Delsarte–Yudin and Cohn–Woo three-point bounds for 42 axes on ℝP⁵ with the logarithmic repulsion −ln r

N = 42 undirected axes in ℝ⁶ act as classical particles. Two at an angle θ have the distance r = sin θ. The energy E sums −ln r over all 861 pairs, and E₀ is its minimum.

Bounds are rounded outwards (lower ones down, upper ones up). The percentages that pairs and triples leave or close come from the printed bounds, and shares of the slack are rounded so that they add up.

With t = cos²θ, a pair has f(t) = −½ ln(1 − t). The zonal polynomials of ℝP⁵ are P₁ = (6t − 1)/5, P₂ = (80t² − 48t + 3)/35, P₃ = (112t³ − 120t² + 30t − 1)/21, P₄ = (2304t⁴ − 3584t³ + 1680t² − 240t + 5)/165, … By the addition theorem, each structure factor S_k = 1 + (1/21) Σ_pairs P_k(t) is a sum of squares. For h = Σ c_k P_k,
E = 882 c₀ − 21 h(1) + Σ_pairs (f − h) + 21 Σ_(k≥1) c_k S_k,
so E₀ ≥ 882 c₀ − 21 h(1) if h ≤ f and c₁, c₂, … ≥ 0.

Where should h touch f? The uniform moments are ⟨t^j⟩ = 1/6, 1/16, 1/32, … If S₁ to S_m vanished, a particle's 41 partners would have Σ t^j = 42⟨t^j⟩ − 1 = 6, 13/8, 5/16, … up to j = m. Rule m, the Gauss or Radau quadrature for these sums, puts w partners at each root t of a polynomial. As f's derivatives are nonnegative, its Hermite interpolant there is an h ≤ f. Each has c_k ≥ 0, and proves E₀ ≥ 21 Σ w f. The last column is the rule's own 1 + Σ w P_(m+1)(t), which no real configuration can make negative. All entries are calculated from the unrounded t and w.
m | polynomial | t (w) | f(t) | lower bound | S_(m+1)
1 | 41t − 6 | 0.146 (41) | 0.07911 | 68.11 | −1.7
2 | t(48t − 13) | 0 (18.85), 0.271 (22.15) | 0, 0.1579 | 73.472 | 0.68
At m = 3, 40t² − 4t − 1 has a root outside (0, 1). Rule 2 has S₄ = 2.2, S₅ = −0.016, S₆ = 1.4, S₇ = 1.1, S₈ = 0.91. Imposing S_k ≥ 0 up to k = 14 gives 73.476.

For an explicit h of degree 2, round the nodes to 0, 0.3, 0.3 (doubled where h is tangent). Calculated unrounded and shown to 6 decimals, f's divided differences are
order 0: 0, 0.178337, 0.178337
order 1: 0.594458, 0.714286
order 2: 0.399425
h = 0.594458t + 0.399425t(t − 0.3)
= 0.474631t + 0.399425t²
= 0.104069 + 0.595238 P₁ + 0.174748 P₂.
Here f − h = t(t − 0.3)² f⁽³⁾(ξ)/6 ≥ 0, h(1) = 0.87406 and E₀ ≥ 73.43.

Could real particles follow rule 2? Call its shells A, B. The polynomials ℓ_a = Σ ℓ_ak P_k that are 1 on shell a and 0 on the others are 0.3846 − 3.0769 P₁, 0.6154 + 3.0769 P₁. Sums of their products would be uniform averages, so a pair in shell c, at t, would carry 42 Σ ℓ_ak ℓ_bk P_k(t)/n_k − ℓ_a(1)δ_bc − ℓ_b(1)δ_ac triangles with the other sides a and b, where n_k = 1, 20 counts harmonics. The table uses the unrounded t and ℓ.
ab on c | Gram determinant (best signs) | count
AA on A | 1 | 7.621
AB on A | 0.729 | 10.225
BB on A | 0.458 | 11.929
AA on B | 0.729 | 8.698
AB on B | 0.458 | 10.148
BB on B | 0.469 | 11.006
The counts aren't all integers.

For three distinct particles x, y, z let u = x·y, v = x·z, p = y·z − uv and q = (1 − u²)(1 − v²). The zonal polynomials of the azimuths about x become Q₀ = 1, Q₁ = p, Q₂ = (5p² − q)/4, Q₃ = (7p³ − 3pq)/4, Q₄ = (21p⁴ − 14p²q + q²)/8, Q₅ = (33p⁵ − 30p³q + 5pq²)/8, … Averaged over triples, for i, j of the parity of k, M_k[i, j] = 40⟨u^i v^j Q_k⟩ + ⟨u^(i+j) (1 − u²)^k⟩ is positive semidefinite, by the same addition theorem, and the Gram determinant requires q ≥ p². A semidefinite program adds this up to total degree D, and interval arithmetic verifies its bound.
D | moments | nearest shells t (w) with w > 0.06, uncertified | lower bound | seconds
8 | 14 | 0.0005 (18.9), 0.27 (22.1) | no gain | 0.2
12 | 33 | 0 (18.2), 0.07 (1.1), 0.27 (21.5), 0.36 (0.2) | 73.495 | 0.2
16 | 63 | 0.0001 (16.5), 0.04 (2.7), 0.18 (2.5), 0.28 (19.2) | 73.539 | 0.6
20 | 107 | 0.0001 (17.5), 0.07 (1.7), 0.16 (2.3), 0.28 (19.3), 0.4 (0.2) | 73.548 | 2.8
24 | 168 | 0.001 (18.3), 0.16 (3.5), 0.28 (19.3) | no gain | 29

The best of 1000 numerical descents has, numerically, 15 kinds of site, with t from 0 to 0.360. Its verified energy gives 73.548 ≤ E₀ ≤ 73.739. Random positions average 94.55, so the correlation energy (the amount that the upper bound saves) is 20.81. Pairs alone leave 1.3% of the correlation energy. Triples close 0% of that at D = 8, 7.2% at D = 12, 24.0% at D = 16, 27.4% at D = 20 and 27.4% at D = 24, leaving 0.92%.

At D = 16 the gain over pairs (uncertified) falls to 86% without q ≥ p², 47% without M₁, 18% without M₂, 41% without M₃, 75% without M₄ and 71% without M₅. It stays above 95% without M₀. These tests don't cover the other constraints. At D = 20, S₁ to S₆ are 0, 0.0010, 0.74, 2.0, 0.14, 1.3 in the relaxed optimum (where 0 means under 10⁻⁴) and 5.9×10⁻⁵, 0.018, 0.83, 1.8, 0.40, 1.2 in the trial. On the trial, the certificate's slack comes from M₅ (33%), M₂ (24%), penalized triangles (17%), M₃ (11%), M₄ (7%), M₇ (7%) and smaller terms (1%). No pair's slack can exceed the gap, so interval bounds on it show that a ground state has every r ≥ 0.19.